Replacing the long-range repulsion in a C₉H₉ radical with one square by a short-range lower bound

The molecule is C₉H₉, with the SMILES [CH2]C(C=C)=CC1=CC=C1. Its nine carbons, numbered in that order, have one π orbital each, and the nine bonds are 1–2–3–4, 5–6–7–8–9, 2–5 and 6–9. The Hamiltonian is H = −t Σ hᵢⱼ + U Σ nᵢ↑nᵢ↓ + Σ Vᵢⱼ(nᵢ − 1)(nⱼ − 1), where hᵢⱼ = Σσ (c†ᵢσ cⱼσ + h.c.) hops along a bond. Here t = 2.4 eV and U = 11.26 eV. The geometry is idealized as flat, with bonds of 1.4 Å, regular rings, radial bonds from the rings and 120° angles in the chains; 5–2–3–4, 3–2–5–6 and 2–5–6–9 are trans. The last sum has each pair of atoms once. At r Å apart, Vᵢⱼ is Ohno's form U/√(1 + (Ur/14.4)²) rounded to 0.01 eV, which at the shortest distances gives 7.59 eV at 1.40 Å, 6.11 eV at 1.98 Å and 5.25 eV at 2.425 Å.

E₀ is the lowest energy of this finite Pariser–Parr–Pople model with nine π electrons. How much of the repulsion can a short-range model keep, while staying below it as an operator?

Bounds are rounded outwards (lower ones down, upper ones up), and the uniform repulsion W is rounded down. Errors come from the printed numbers.

Up to one-body terms the repulsion is ½Σᵢⱼ Vᵢⱼnᵢnⱼ, with Vᵢᵢ = U. Some of its rows are:
atom 1: 11.26, 7.59, 5.25, 4.68, 5.25, 4.68, 4.70, 3.31, 3.30
atom 2: 7.59, 11.26, 7.59, 5.25, 7.59, 5.25, 4.30, 3.24, 3.60
atom 3: 5.25, 7.59, 11.26, 7.59, 5.25, 3.67, 3.08, 2.50, 2.79
atom 4: 4.68, 5.25, 7.59, 11.26, 3.67, 2.87, 2.60, 2.13, 2.27
atom 5: 5.25, 7.59, 5.25, 3.67, 11.26, 7.59, 4.99, 3.98, 4.99
atom 6: 4.68, 5.25, 3.67, 2.87, 7.59, 11.26, 7.59, 6.11, 7.59
atom 7: 4.70, 4.30, 3.08, 2.60, 4.99, 7.59, 11.26, 7.59, 6.11
atom 8: 3.31, 3.24, 2.50, 2.13, 3.98, 6.11, 7.59, 11.26, 7.59

Put xᵢ = nᵢ − 1, so that Σxᵢ = 0; all eigenvalues below are on such neutral vectors. If V − W is positive semidefinite on them, dropping ½x·(V − W)x can only lower the energy. This is Onsager's argument, and it leaves the repulsion W and a one-body potential. The simpler model's ground state, tried in the full H, also gives an upper bound. A uniform on-site W can be as large as V's least eigenvalue, 1.889 eV, whose charge pattern is (0.13, −0.40, 0.17, −0.09, 0.41, −0.58, 0.33, −0.28, 0.31). With W = 1.88 eV, the dropped term's mean in H's numerical ground state is spread over V's eigenvectors as follows.

eigenvalue v | ⟨x²⟩ along it | ½(v − 1.88)⟨x²⟩
1.889 | 0.6270 | 0.003
2.150 | 0.5836 | 0.079
3.228 | 0.5316 | 0.358
4.354 | 0.4763 | 0.589
4.827 | 0.3023 | 0.445
6.769 | 0.2418 | 0.591
8.933 | 0.1499 | 0.529
18.346 | 0.0518 | 0.426

A small semidefinite program then chooses, for each of three ranges, a W that is positive semidefinite on neutral vectors and makes that mean nearly least, and V − W ⪰ 0 is checked exactly after rounding. The table has each entry where some W isn't 0.

atom or pair | V | W on-site | W up to one bond | W up to two bonds
1 | 11.26 | 4.47 | 4.64 | 4.97
2 | 11.26 | 0.20 | 3.83 | 6.08
3 | 11.26 | 2.36 | 4.74 | 6.10
4 | 11.26 | 3.50 | 6.53 | 6.46
5 | 11.26 | 3.85 | 3.87 | 4.88
6 | 11.26 | 0.50 | 2.60 | 6.16
7 | 11.26 | 2.01 | 4.67 | 6.60
8 | 11.26 | 2.41 | 6.42 | 9.20
9 | 11.26 | 2.72 | 4.33 | 7.88
1–2 | 7.59 | 0 | 1.05 | 2.13
2–3 | 7.59 | 0 | 1.27 | 2.80
2–5 | 7.59 | 0 | 1.03 | 2.18
3–4 | 7.59 | 0 | 2.31 | 2.78
5–6 | 7.59 | 0 | 0.77 | 1.87
6–7 | 7.59 | 0 | 0.71 | 3.04
6–9 | 7.59 | 0 | 0.18 | 3.67
7–8 | 7.59 | 0 | 2.15 | 4.50
8–9 | 7.59 | 0 | 1.89 | 5.01
1–3 | 5.25 | 0 | 0 | 0.20
1–5 | 5.25 | 0 | 0 | −0.16
2–4 | 5.25 | 0 | 0 | 0.98
2–6 | 5.25 | 0 | 0 | 0.54
3–5 | 5.25 | 0 | 0 | 0.84
5–7 | 4.99 | 0 | 0 | −0.26
5–9 | 4.99 | 0 | 0 | 0.38
6–8 | 6.11 | 0 | 0 | 2.85
7–9 | 6.11 | 0 | 0 | 2.66

Each interacting model's energy is certified by Barta's inequality in Lieb's cone of spin-reflection-positive states, in about 0.06 s. The best determinant found gives −16.798 eV, which is 1.200 eV above the last row's upper bound. Errors are measured from that bound, as shares of this correlation energy.

W | largest eigenvalue of V − W | dropped term's mean in H's state | Σ⟨nᵢ↑nᵢ↓⟩ in the simpler model | E₀ ≥ | E₀ ≤ | lower bound's error
none (Hartree) | 18.35 | 5.807 | 2.12 | −25.297 | −16.311 | 608%
uniform on-site | 16.47 | 3.020 | 1.83 | −21.579 | −17.298 | 298%
on-site | 16.08 | 2.318 | 1.71 | −20.711 | −17.500 | 226%
up to one bond | 10.95 | 0.954 | 1.59 | −19.048 | −17.887 | 88%
up to two bonds | 4.67 | 0.378 | 1.52 | −18.393 | −17.981 | 33%
all of V | 0.00 | 0.000 | 1.48 | −17.999 | −17.998 | –

Cutting V off in the fluctuations x, while keeping the one-body potential, isn't safe. Taking U alone or U and the bonds' Vᵢⱼ as W leaves least eigenvalues of −9.37 and −10.33 eV in V − W, and gives energies of about −10.528 and −23.993 eV, the first of which is above E₀.